Bounds on the spread of a 10σ hole in AsP

AsP has a bond of 2.00 Å, with z pointing from As to P. Ĥ is the Coulomb Hamiltonian of 10 electrons (38 more are frozen) in 8 orbitals: 10σ² 11σ² 12σ² 5π⁴ of Hartree–Fock (RHF) in cc-pVTZ, and the span of their 3 most occupied MP2 natural virtuals. Its rounded integrals define a finite-basis problem, not the continuum one. Energies are in eV, with totals counted from E(RHF) = −2574.988 Eh. The Fock levels are 10σ −23.92 (52% on As), 11σ −16.52 (51% on P), 12σ −10.67 (51% on As), 5π −9.65 (51% on As), 6π 1.76 and 13σ 9.37 (52% on P). Percentages are uncertified weights of orbitals on atoms and, below, of vectors in excitations i → a of the RHF determinant (only the largest are listed).

ψ is the lowest of 328 ¹A₁ states (in C₂v). An electron is suddenly removed from 10σ. Bound the probability F(t) that the ion is left less than t above ψ, from k Lanczos steps on the normalized hole state. Their diagonal and off-diagonal elements a_k and b_k are fixed by its first 2k energy moments (ψ comes from an untimed, verified diagonalization). Bounds are rounded outwards. Widths are taken from the printed bounds; other table entries, intermediate steps and diagnostics use unrounded values.

The 10σ spin orbital has occupation 0.9960, and its hole spreads over 616 ²A₁ states with mean a₁ = 23.949, against Koopmans' 23.92. The variance, b₁² = 4.047², is 50% 11σ 5π → 6π, 20% 10σ 11σ → 13σ and 16% 11σ 12σ → 13σ. By Cantelli, F(16) ≤ 4.047²/(4.047² + 7.949²) ≈ 0.206 and F(40) ≥ 16.051²/(4.047² + 16.051²) ≈ 0.940.

With a₂ = 27.500 and b₂ = 9.010, the orthonormal polynomials at t = 28 are p₁ = 4.051/4.047 = 1.0010 and p₂ = (0.500×1.0010 − 4.047)/9.010 = −0.3936. So a line at 28 can hold at most 1/(1 + 1.0010² + 0.3936²) ≈ 0.464. It does so when the Lanczos matrix is extended to 3×3 with the diagonal element 28 − 9.010×1.0010/(−0.3936) ≈ 50.9, which gives the rounded weights 0.5344 at 20.3, 0.4636 at 28 and 0.0019 at 54. By the Chebyshev–Markov–Stieltjes inequalities, its weight below t, without and with that line, encloses the true one: F(28) is in [0.534, 0.999]. No gap is needed.

The chain goes on with (a, b) = (33.7, 11.0), (38.0, 18.7), …, and 32 steps take 7 ms. The table bounds F(t), and its last row the most that any cell of a fine partition of the energy axis can hold:
t | k = 1 | k = 2 | k = 4 | k = 8 | k = 16 | k = 32
16 | [0, 0.206] | [0, 0.111] | [0, 0.080] | [0.001, 0.030] | [0.002, 0.007] | [0.002, 0.003]
20 | [0, 0.513] | [0, 0.480] | [0.009, 0.409] | [0.053, 0.342] | [0.131, 0.279] | [0.208, 0.214]
22 | [0, 0.812] | [0, 0.798] | [0.060, 0.642] | [0.167, 0.467] | [0.212, 0.370] | [0.274, 0.306]
24 | [0, 1] | [0.103, 0.933] | [0.152, 0.889] | [0.227, 0.777] | [0.262, 0.689] | [0.296, 0.551]
26 | [0.204, 1] | [0.332, 0.982] | [0.369, 0.972] | [0.453, 0.950] | [0.567, 0.915] | [0.677, 0.865]
28 | [0.500, 1] | [0.534, 0.999] | [0.636, 0.988] | [0.744, 0.974] | [0.803, 0.959] | [0.869, 0.916]
32 | [0.798, 1] | [0.809, 1] | [0.875, 0.997] | [0.916, 0.991] | [0.942, 0.983] | [0.961, 0.969]
40 | [0.940, 1] | [0.976, 1] | [0.980, 1] | [0.983, 1] | [0.988, 0.998] | [0.990, 0.996]
any one line | ≤ 1 | ≤ 0.87 | ≤ 0.75 | ≤ 0.64 | ≤ 0.52 | ≤ 0.40

Diagonalization (uncertified) finds the main lines 0.18 at 18.74 (44% 11σ 5π → 6π), 0.37 at 24.30 (34% 10σ hole), 0.093 at 25.98 (29% 12σ² 5π → 6π 13σ) and 0.090 at 26.46 (38% 12σ² 5π → 6π 13σ). The widest interval left, at t = 24, is 0.30 eV from the line at 24.30. At k = 32, the moments prove that no state of the ion holds half of the 10σ hole, so the orbital picture fails for it.

For each hole, the same bounds on F at a window's two ends bound the weight in it:
hole | occupation | a₁ | b₁ | k | heaviest Ritz line | window | weight in it
10σ | 0.996 | 23.95 | 4.05 | 32 | 0.388 at 24.37 | 22 to 26 | [0.372, 0.591]
11σ | 0.993 | 16.64 | 4.69 | 32 | 0.538 at 15.40 | 13 to 17 | [0.770, 0.771]
12σ | 0.987 | 10.89 | 3.82 | 32 | 0.953 at 10.14 | 8 to 12 | [0.952, 0.953]
5π | 0.958 | 10.30 | 2.51 | 32 | 0.984 at 9.99 | 8 to 12 | [0.983, 0.984]